Two-electron density-matrix bounds for singlet LaF, (10e, 10o)

The bond length is set to 2.09 Å. H is the Coulomb Hamiltonian of 10 electrons in the 10 natural orbitals of a ¹A₂ CASSCF/def2-TZVP (core potential on La) solution, with 5 inner orbitals (3 a₁, 1 b₁, 1 b₂) kept full. This finite model is defined by its integrals in double precision, and its lower bounds say nothing about the continuum.

Orbitals (C2v labels; outer means beyond the valence shells):
1 (a₁): F 2sσ
2 (a₁): F 2pσ
3 (b₁), 4 (b₂): F 2pπ
5 (a₁): La 6sσ
6 (a₂): La 5dδ
7 (b₁), 8 (b₂): outer F pπ
9 (a₁): outer F pσ
10 (a₁): outer F sσ

The determinant Φ with occupations |2222200000⟩ lies at −130.5967 hartree. E is H's lowest singlet eigenvalue, in millihartree (mEh) from there, and −E will be called the correlation energy. How closely does each positivity condition bound E, and what does it forbid?

Energy bounds are rounded outwards (lower ones down, upper ones up). The gaps and percentages that follow come from the printed numbers.

⟨H⟩ is linear in the one- and two-electron density matrices (the moments), so its minimum under conditions that every state obeys is a lower bound, here certified in interval arithmetic. The minimizing moments are called the optimum. With annihilators a, occupations n = a†a and their total N, ⟨B†B⟩ ≥ 0 for any linear combination B of monomials aa (D), a†a† (Q) or a†a (G). For aaa (T1) or a†aa (T2), the three-electron terms cancel in ⟨B†B + BB†⟩ ≥ 0. The moments are spin-invariant, and obey the sum rules ⟨X(N − 10)⟩ = ⟨XS_z⟩ = 0 for X = 1 or a†a. So the 10 electrons form 15 singlet and 30 triplet pairs, as do the 10 holes. The 755 distinct moments fill blocks of these sizes.
operators | A₁ | A₂ | B₁ | B₂
D, Q, spin 0 | 22 | 9 | 12 | 12
D, Q, spin 1 | 12 | 9 | 12 | 12
G, spin 0 | 34 | 18 | 24 | 24
G, spin 1 | 34 | 18 | 24 | 24
T1, spin 1/2 | 93 | 73 | 82 | 82
T1, spin 3/2 | 24 | 32 | 32 | 32
T2, spin 1/2 | 284 | 220 | 248 | 248
T2, spin 3/2 | 117 | 105 | 114 | 114

Full CI (4,788 ¹A₂ functions) gives a state Ψ with the leading weights |2222110000⟩ 0.965, |2211111100⟩ 0.0053, |2112111010⟩ 0.0050, |2121110110⟩ 0.0050, |2202112000⟩ 0.0032, |2220110200⟩ 0.0032 and occupations 1.990, 1.980, 1.979, 1.979, 1.000, 1.000, 0.021, 0.021, 0.019, 0.011. By symmetry Φ has no weight in it, so the correlation energy here includes a change of configuration. Ψ proves E ≤ −196.401 and is numerically exact, so a lower bound's gap to that is its own slack.

In the ladder, Pauli caps each spin orbital at one electron. An eigenvalue is the least value of a condition's mean square over B with coefficients of norm 1, and the last column has those below −10⁻⁵ of the next two conditions, at each optimum.
conditions | E ≥ | gap | gap over −E | seconds | eigenvalues
D | −8376 | 8179.599 | 4165% | 0.6 | Q −4.0, G −20
D+Pauli | −6904 | 6707.599 | 3415% | 0.4 | Q −1.0, G −6.0
DQ | −1860 | 1663.599 | 847% | 0.6 | G −2.4, T1 −0.50
DG | −214.05 | 17.649 | 9.0% | 0.8 | Q −0.074, T1 −0.073
DQG | −205.92 | 9.519 | 4.8% | 1.1 | T1 −0.0070, T2 −0.014
DQG+T1 | −200.07 | 3.669 | 1.9% | 2.8 | T2 −0.0016
DQG+T2 | −196.739 | 0.338 | 0.17% | 19 | –
DQG+T1+T2 | −196.739 | 0.338 | 0.17% | 20 | –

D alone lets orbital 5 [La 6sσ] hold 4.97 electrons, and Pauli closes 18% of the D gap.

The D+Pauli optimum violates Q, for example on orbital 6 [La 5dδ]. For B = a†₆↑a†₆↓, B†B = (1−n₆↑)(1−n₆↓) = 1 − n₆↑ − n₆↓ + n₆↑n₆↓ has the rounded mean 0.000 in Ψ, but −1.000 in that optimum. In all, Q closes 75% of the D+Pauli gap. Imposing this inequality alone gives E ≥ −6744, or 3.2% of the gain from Q.

The DQ optimum violates G, for example on orbitals 7, 8 [outer F pπ]. Take B₁ = a†₇↑a₈↑ and B₂ = a†₈↓a₇↓.
rounded mean of | Ψ | DQ
B₁†B₁ = (1−n₇↑)n₈↑ = n₈↑ − n₇↑n₈↑ | 0.009 | −0.085
B₂†B₂ = n₇↓(1−n₈↓) = n₇↓ − n₇↓n₈↓ | 0.009 | −0.085
B₁†B₂ = a†₈↑a₇↑a†₈↓a₇↓ = a†₈↑a†₈↓a₇↓a₇↑ | 0.001 | 0.214
The last column's −0.085 for B₁ is already impossible, and the cross term makes it worse. For B = B₁ − B₂, ⟨B†B⟩ = −0.085 − 0.085 − 2×0.214 = −0.598, against 0.016 in Ψ. In all, G closes 99.4% of the DQ gap. Imposing this 2×2 block alone gives E ≥ −1843, or 1.0% of the gain from G. All of G on these 2 orbitals gives E ≥ −1841, or 1.1% of that gain.

The DG optimum violates Q, for example on orbitals 2 [F 2pσ] and 5 [La 6sσ]. Take B₁ = a†₂↑a†₂↓ and B₂ = a†₅↑a†₅↓.
rounded mean of | Ψ | DG
B₁†B₁ = (1−n₂↑)(1−n₂↓) = 1 − n₂↑ − n₂↓ + n₂↑n₂↓ | 0.003 | −0.001
B₂†B₂ = (1−n₅↑)(1−n₅↓) = 1 − n₅↑ − n₅↓ + n₅↑n₅↓ | 0.000 | −0.008
B₁†B₂ = a₂↓a₂↑a†₅↑a†₅↓ = a†₅↑a†₅↓a₂↓a₂↑ | 0.000 | −0.037
The last column's −0.008 for B₂ is already impossible, and the cross term makes it worse. For B = B₁ + B₂, ⟨B†B⟩ = −0.001 − 0.008 − 2×0.037 = −0.083, against 0.003 in Ψ. In all, Q closes 46% of the DG gap. Imposing this 2×2 block alone gives E ≥ −213.82, or 2.8% of the gain from Q. All of Q on these 2 orbitals gives E ≥ −213.78, or 3.3% of that gain.

The DQG optimum violates T1, for example on orbitals 6 [La 5dδ] and 7 [outer F pπ]. For B = a₇↑a₆↓a₆↑ (braces are anticommutators), {B†, B} = n₆↑n₆↓n₇↑ + (1−n₆↑)(1−n₆↓)(1−n₇↑) = 1 − n₆↑ − n₆↓ − n₇↑ + n₆↑n₆↓ + n₆↑n₇↑ + n₆↓n₇↑ has the rounded mean 0.000 in Ψ, but −0.004 in that optimum. In all, T1 closes 61% of the DQG gap. Imposing this inequality alone gives E ≥ −205.88, or 0.7% of the gain from T1. All of T1 on these 2 orbitals gives E ≥ −205.88, or 0.7% of that gain.

The DQG optimum violates T2, for example on orbitals 3 [F 2pπ] and 6 [La 5dδ]. For B = a†₃↓a₆↓a₆↑, {B†, B} = (1−n₃↓)n₆↑n₆↓ + n₃↓(1−n₆↑)(1−n₆↓) = n₃↓ − n₃↓n₆↑ − n₃↓n₆↓ + n₆↑n₆↓ has the rounded mean 0.000 in Ψ, but −0.003 in that optimum. In all, T2 closes 96% of the DQG gap. Imposing this inequality alone gives E ≥ −205.90, or 0.2% of the gain from T2. All of T2 on these 2 orbitals gives E ≥ −205.90, or 0.2% of that gain.

The DQG+T1 optimum violates T2, for example on orbitals 5 [La 6sσ], 6 [La 5dδ] and 7, 8 [outer F pπ]. Take B₁ = a†₈↑a₇↑a₆↑, B₂ = a†₇↑a₈↑a₆↑ and B₃ = a†₅↓a₆↓a₆↑, with {B₁†, B₂} = 0.
rounded mean of | Ψ | DQG+T1
{B₁†, B₁} = n₆↑n₇↑(1−n₈↑) + (1−n₆↑)(1−n₇↑)n₈↑ = n₈↑ + n₆↑n₇↑ − n₆↑n₈↑ − n₇↑n₈↑ | 0.00918 | 0.00977
{B₂†, B₂} = n₆↑(1−n₇↑)n₈↑ + (1−n₆↑)n₇↑(1−n₈↑) | 0.00918 | 0.00977
{B₃†, B₃} = (1−n₅↓)n₆↑n₆↓ + n₅↓(1−n₆↑)(1−n₆↓) | 0.00001 | 0.00057
{B₁†, B₃} = [n₆↑ + (1−n₆↑)]a†₅↓a†₇↑a₈↑a₆↓ = a†₅↓a†₇↑a₈↑a₆↓ | 0.00000 | −0.00192
{B₂†, B₃} = [n₆↑ + (1−n₆↑)]a†₅↓a†₈↑a₇↑a₆↓ = a†₅↓a†₈↑a₇↑a₆↓ | 0.00000 | −0.00192
For B = B₁ + B₂ + 4B₃, the last column gives ⟨B†B + BB†⟩ = 0.00977 + 0.00977 + 16×0.00057 − 8×0.00192 − 8×0.00192 = −0.00206, against 0.01852 in Ψ. In all, T2 closes 91% of the DQG+T1 gap. Imposing this 3×3 block alone gains next to nothing. All of T2 on these 4 orbitals gains next to nothing.

The optima's moments, here and above, are uncertified. In this selection, n with no arrow counts both spins, and S is an orbital's spin.
rounded mean of | Ψ | DQG+T1+T2 | DQG+T1 | DQG | DQ
n₁ | 1.990 | 1.990 | 1.990 | 1.988 | 1.556
n₂ | 1.980 | 1.980 | 1.979 | 1.978 | 1.557
n₃, n₄ | 1.979 | 1.979 | 1.978 | 1.976 | 1.557
n₅ | 1.000 | 1.000 | 1.001 | 1.001 | 1.000
n₆ | 1.000 | 1.000 | 1.001 | 1.003 | 1.000
n₇, n₈ | 0.021 | 0.021 | 0.022 | 0.022 | 0.443
n₉ | 0.019 | 0.020 | 0.020 | 0.021 | 0.443
n₁₀ | 0.011 | 0.011 | 0.011 | 0.013 | 0.444
a†₇↑a†₇↓a₃↓a₃↑ | −0.058 | −0.058 | −0.059 | −0.058 | −0.043
a†₉↑a†₉↓a₂↓a₂↑ | −0.054 | −0.054 | −0.055 | −0.054 | −0.043
a†₁₀↑a†₁₀↓a₁↓a₁↑ | −0.023 | −0.023 | −0.021 | −0.004 | 0.052
S₅·S₆ | −0.750 | −0.750 | −0.748 | −0.747 | 0.000
S₃·S₇ | −0.009 | −0.009 | −0.009 | −0.009 | −0.232

So −196.739 ≤ E ≤ −196.401.